A particle in a polyiamond of 23 triangles

·· ·· ·· ▲A ·· ▲B ▼C ··
·· ▼D ▲E ▼F ▲G ▼H ▲I ··
▼J ▲K ▼L ▲M ▼N ▲O ▼P ▲Q
·· ▼R ▲S ▼T ▲U ▼V ▲W ··

These equilateral triangles of side 1 are joined along their common edges. Bound the lowest eigenvalue λ₁ of the continuum −∇² with hard walls. How much must be known about the higher levels?

Bounds are rounded outwards (lower ones down, upper ones up), and the tabulated levels μ are rounded down and Ritz values up. Gaps come from the printed bounds.

The area is 23√3/4, so Faber–Krahn gives λ₁ ≥ 1.824. Along the three lattice directions, chord lengths ℓ are at most (4, 4, 4) in N; (4, 4, 3) in G, M and O; (4, 3, 3) in F, H, L, P, T and V. Each chord costs at least π²/ℓ², |∇ψ|² is 2/3 of the three squared derivatives' sum, and no triangle, listed or not, has a smaller Σ1/ℓ² than the first, so λ₁ ≥ (2π²/3)(1/16 + 1/16 + 1/16) ≥ 1.233.

Crouzeix–Raviart functions are linear on each triangle and match only at edge midpoints. Their lowest level μ obeys μu = 16u − 4s, where s sums u over the other edges of an edge's two triangles. By Collatz–Wielandt, the largest s/u for any positive u on the 26 inner edges bounds μ from below:

edge | u | s | s/u ≤
AF | 39 | 63 + 75 = 138 | 3.539
BC | 10 | 34 | 3.400
BH | 34 | 10 + 69 + 40 = 119 | 3.500
DE | 38 | 63 + 70 = 133 | 3.500
EF | 63 | 39 + 38 + 70 + 75 = 222 | 3.524
EL | 70 | 38 + 63 + 60 + 86 = 247 | 3.529
FG | 75 | 39 + 63 + 69 + 94 = 265 | 3.534
GH | 69 | 34 + 75 + 94 + 40 = 243 | 3.522
GN | 94 | 75 + 69 + 98 + 90 = 332 | 3.532
HI | 40 | 34 + 69 + 37 = 140 | 3.500
IP | 37 | 40 + 62 + 28 = 130 | 3.514
JK | 26 | 60 + 30 = 90 | 3.462
KL | 60 | 70 + 26 + 30 + 86 = 212 | 3.534
KR | 30 | 26 + 60 + 20 = 106 | 3.534
LM | 86 | 70 + 60 + 98 + 76 = 304 | 3.535
MN | 98 | 94 + 86 + 76 + 90 = 346 | 3.531
MT | 76 | 86 + 98 + 40 + 44 = 268 | 3.527
NO | 90 | 94 + 98 + 62 + 63 = 317 | 3.523
OP | 62 | 37 + 90 + 63 + 28 = 218 | 3.517
OV | 63 | 90 + 62 + 39 + 29 = 220 | 3.493
PQ | 28 | 37 + 62 = 99 | 3.536
RS | 20 | 30 + 40 = 70 | 3.500
ST | 40 | 76 + 20 + 44 = 140 | 3.500
TU | 44 | 76 + 40 + 39 = 155 | 3.523
UV | 39 | 63 + 44 + 29 = 136 | 3.488
VW | 29 | 63 + 39 = 102 | 3.518

So μ ≥ 16 − 4×46/13 = 24/13, from AF. Liu's bound 1/λ₁ ≤ 1/μ + (0.1893h)² allows for what such functions miss on triangles of side h. With h = 1 it gives λ₁ ≥ 1.731. From above, take a continuous piecewise linear ψ with these values on the lattice with h = 1/2, where dots lie on the wall:

                 ·       ·   ·   ·
               ·   ·   ·   1   ·
     ·   ·   ·   4   ·   3   ·
       ·   4   9  10   9   6   ·
 ·   ·   ·  10  15  16  12   6   ·
   ·   3   9  15  18  16   9   3   ·
     ·   5  11  15  15  10   ·   ·   ·
       ·   5   8   9   7   3   ·
         ·   ·   ·   ·   ·   ·   ·

With Σψ² = 3010 and Σψψ′ = 7658 over neighbouring pairs, λ₁ ≤ 32(9030 − 7658)/(9030 + 7658) ≤ 2.631. On finer meshes, the same two methods give:

h | edges | μ | lower | upper | gap/upper | time
1/2 | 121 | 2.1799 | 2.138 | 2.620 | 18% | 8 ms
1/4 | 518 | 2.287 | 2.275 | 2.452 | 7.2% | 20 ms
1/8 | 2140 | 2.3306 | 2.327 | 2.396 | 2.9% | 40 ms
1/16 | 8696 | 2.348 | 2.347 | 2.375 | 1.2% | 0.4 s (also bounding λ₂ to λ₅)

The finest mesh also proves λ₂ ≥ ρ = 5.29. For a normalized trial state u of energy Λ < ρ and a field σ with div σ = −Λu, let η² = ∫|σ − ∇u|². Lehmann–Goerisch gives 1/λ₁ ≤ 1/Λ + ρη²/(Λ²(ρ − Λ)).

degree | triangles | η² | lower | upper Λ | gap/upper | time
2 | 92 | 0.050 | 2.307 | 2.396 | 3.7% | 10 ms
4 | 92 | 0.013 | 2.345 | 2.3692 | 1.0% | 20 ms
2 | 192, graded | 0.0070 | 2.354 | 2.3672 | 0.56% | 10 ms
4 | 292, graded | 6.1×10⁻⁵ | 2.36095 | 2.36107 | 0.0051% | 30 ms

Keep degree 4 without grading, whose lowest Ritz values are 2.370, 5.338, 6.448 and 9.004. With n states, ρ must bound level n + 1 and exceed the n-th of these.

n | source of ρ | ρ | λ₁ ≥ | gap/2.370
1 | two equal discs (Krahn–Szegő) | 3.64 | 2.332 | 1.6%
1 | h = 1/2 | 4.71 | 2.343 | 1.1%
1 | h = 1/4 | 5.11 | 2.344 | 1.1%
1 | h = 1/16 | 5.29 | 2.345 | 1.1%
2 | h = 1/16 | 6.38 | 2.348 | 0.93%
4 | h = 1/16 | 10.7 | 2.352 | 0.76%